Bounds on the magnetization curve of the spin-1 Heisenberg antiferromagnet on the stacked J₁–J₂ square lattice, J = (1/2, 1, 1)

Spins 1 sit on the infinite stacked J₁–J₂ square lattice (identical layers directly above each other). Its 3D cell has one site (A), and A(1,0,0) is A shifted by (1,0,0) cells. Each cell's five bonds form three symmetry classes:
class 1, J₁ = 1/2: A–A(1,0,0), A–A(0,1,0) (in a layer, making sheets)
class 2, J₂ = 1: A–A(1,1,0), A–A(1,−1,0) (in a layer, making sheets)
class 3, J₃ = 1: A–A(0,0,1) (between layers, making chains)
H = Σ J Sᵢ·Sⱼ − h Σ Sᶻᵢ counts each bond once, with ħ = 1. Bound the ground-state energy per site e at every h ≥ 0, and the field h* at which all spins become polarized.

Decimal bounds and ranges are rounded outwards (lower ends down, upper ends up). Gaps come from the rounded bounds.

Let c₁, c₂, c₃ be the mean of ⟨S·S⟩ over each class, and m that of ⟨Sᶻ⟩. Then e = c₁ + 2c₂ + c₃ − hm. A piece with total spin T has Tᶻ ≤ T, so any rising line under its levels, plotted against T, is an operator inequality in Tᶻ. Averaged over the piece's symmetry copies, it holds for these means in any state. S₁, S₂, … are a piece's spins as listed, and a sum of spins shares its letter with its quantum number.

The bond A–A(1,0,0) has levels −2, −1, 1 at T = 0, 1, 2, so c₁ ≥ max[−2, 2m − 2, 4m − 3].
The bond A–A(1,1,0) likewise gives c₂ ≥ max[−2, 2m − 2, 4m − 3].
The bond A–A(0,0,1) likewise gives c₃ ≥ max[−2, 2m − 2, 4m − 3].
(a) On the tetrahedron {A, A(1,0,0), A(0,−1,0), A(1,−1,0)}, T = S₁+S₂+S₃+S₄ gives S₁·S₂ + S₁·S₃ + S₁·S₄ + S₂·S₃ + S₂·S₄ + S₃·S₄ = (1/2)T(T+1) − 4. Its lowest level for each T is −4, −3, −1, 2, 6 at T = 0, 1, 2, 3, 4, and Tᶻ averages to 4m. So
  4c₁ + 2c₂ ≥ max[−4, 4m − 4, 8m − 5, 12m − 7, 16m − 10].
(b) On the six-arm star {A, A(0,0,1), A(0,0,−1), A(1,1,0), A(1,−1,0), A(−1,1,0), A(−1,−1,0)}, K = S₂+…+S₇ and T = S₁+K give S₁·K = (1/2)T(T+1) − (1/2)K(K+1) − 1. Its lowest level for each T is −2, −3, −4, −5, −6, −7, −1, 6 at T = 0, 1, 2, 3, 4, 5, 6, 7, and Tᶻ averages to 7m. So
  4c₂ + 2c₃ ≥ max[−7, 42m − 37, 49m − 43].
(c) On the square {A, A(1,1,1), A(0,0,1), A(1,1,0)} (opposite corners first), K = S₁+S₂, L = S₃+S₄ and T = K+L give K·L = (1/2)T(T+1) − (1/2)L(L+1) − (1/2)K(K+1). Its lowest level for each T is −6, −5, −3, 0, 4 at T = 0, 1, 2, 3, 4, and Tᶻ averages to 4m. So
  2c₂ + 2c₃ ≥ max[−6, 4m − 6, 8m − 7, 12m − 9, 16m − 12].

Minimizing e under these, with c₁ ≤ 1, c₂ ≤ 1, c₃ ≤ 1 and |m| ≤ 1, gives a broken line:
h | optimal c₁, c₂, c₃ | optimal m | e ≥
0 to 3/2 | −5/8, −3/4, −2 | 0 | −33/8
3/2 to 4 | −1/4, −1, −3/2 | 1/4 | −15/4 − (1/4)h
4 to 7 | 1/12, −4/3, −5/6 | 1/3 | −41/12 − (1/3)h
7 to 11 | 1/4, −1, −1/2 | 1/2 | −9/4 − (1/2)h
11 to 14 | 1/2, 0, 0 | 3/4 | 1/2 − (3/4)h
above 14 | 1, 1, 1 | 1 | 4 − h
As e is concave in h, and its slope is at least −1, only the corners need proof, each by a positive combination of the inequalities. For example:
  h = 0: e = (1/4)c₃ + (1/2)(2c₁ + c₂) + (3/4)(2c₂ + c₃) ≥ −1/2 − 1 − 21/8 = −33/8
  h = 7: e = (1/2)(c₂ − 2m) + (1/2)(2c₁ + c₂ − 4m) + (c₂ + c₃ − 4m) ≥ −1 − 5/4 − 7/2 = −23/4
  h = 14: e = (3/2)(c₂ − 4m) + (c₃ − 4m) + (1/2)(2c₁ + c₂ − 8m) ≥ −9/2 − 3 − 5/2 = −10

Trial states give upper bounds. In the cone state the spins have an azimuth advancing by 0°, 180° and 180° per cell along the axes, and one polar angle θ. So e ≤ −3 sin²θ + 4 cos²θ − h cos θ, which is least at cos θ = (1/14)h, up to 1.
State 1 has all spins up: c₁ = 1, c₂ = 1, c₃ = 1 and m = 1, so e ≤ 4 − h.

The pieces are added one at a time below. Gaps are relative to 3.000, the size of the trial energy at h = 0. The last column is what the inequalities allow once e is at most the trial energy, before that is rounded.
h | e ≥ from bonds | with (a) | with (b) | with (c) | e ≤ | gap | m over its saturated value
0 | −8.000 | −6.000 | −4.125 | −4.125 | −3.000 (cone) | 38% | ≤ 0.40
2 | −8.000 | −6.000 | −4.250 | −4.250 | −3.142 (cone) | 37% | ≤ 0.52
4 | −8.000 | −6.000 | −5.000 | −4.750 | −3.571 (cone) | 39% | ≤ 0.60
6 | −8.000 | −6.000 | −5.834 | −5.417 | −4.285 (cone) | 38% | 0.03 to 0.70
8 | −8.000 | −6.750 | −6.750 | −6.250 | −5.285 (cone) | 32% | 0.17 to 0.79
10 | −9.000 | −7.750 | −7.750 | −7.250 | −6.571 (cone) | 23% | 0.30 to 0.86
12 | −10.000 | −8.750 | −8.750 | −8.500 | −8.142 (cone) | 12% | 0.47 to 0.93

Above h = 14 the lower bound equals the polarized state's energy, so h* ≤ 14. The cone is lower than that state up to h = 14. So h* = 14 exactly.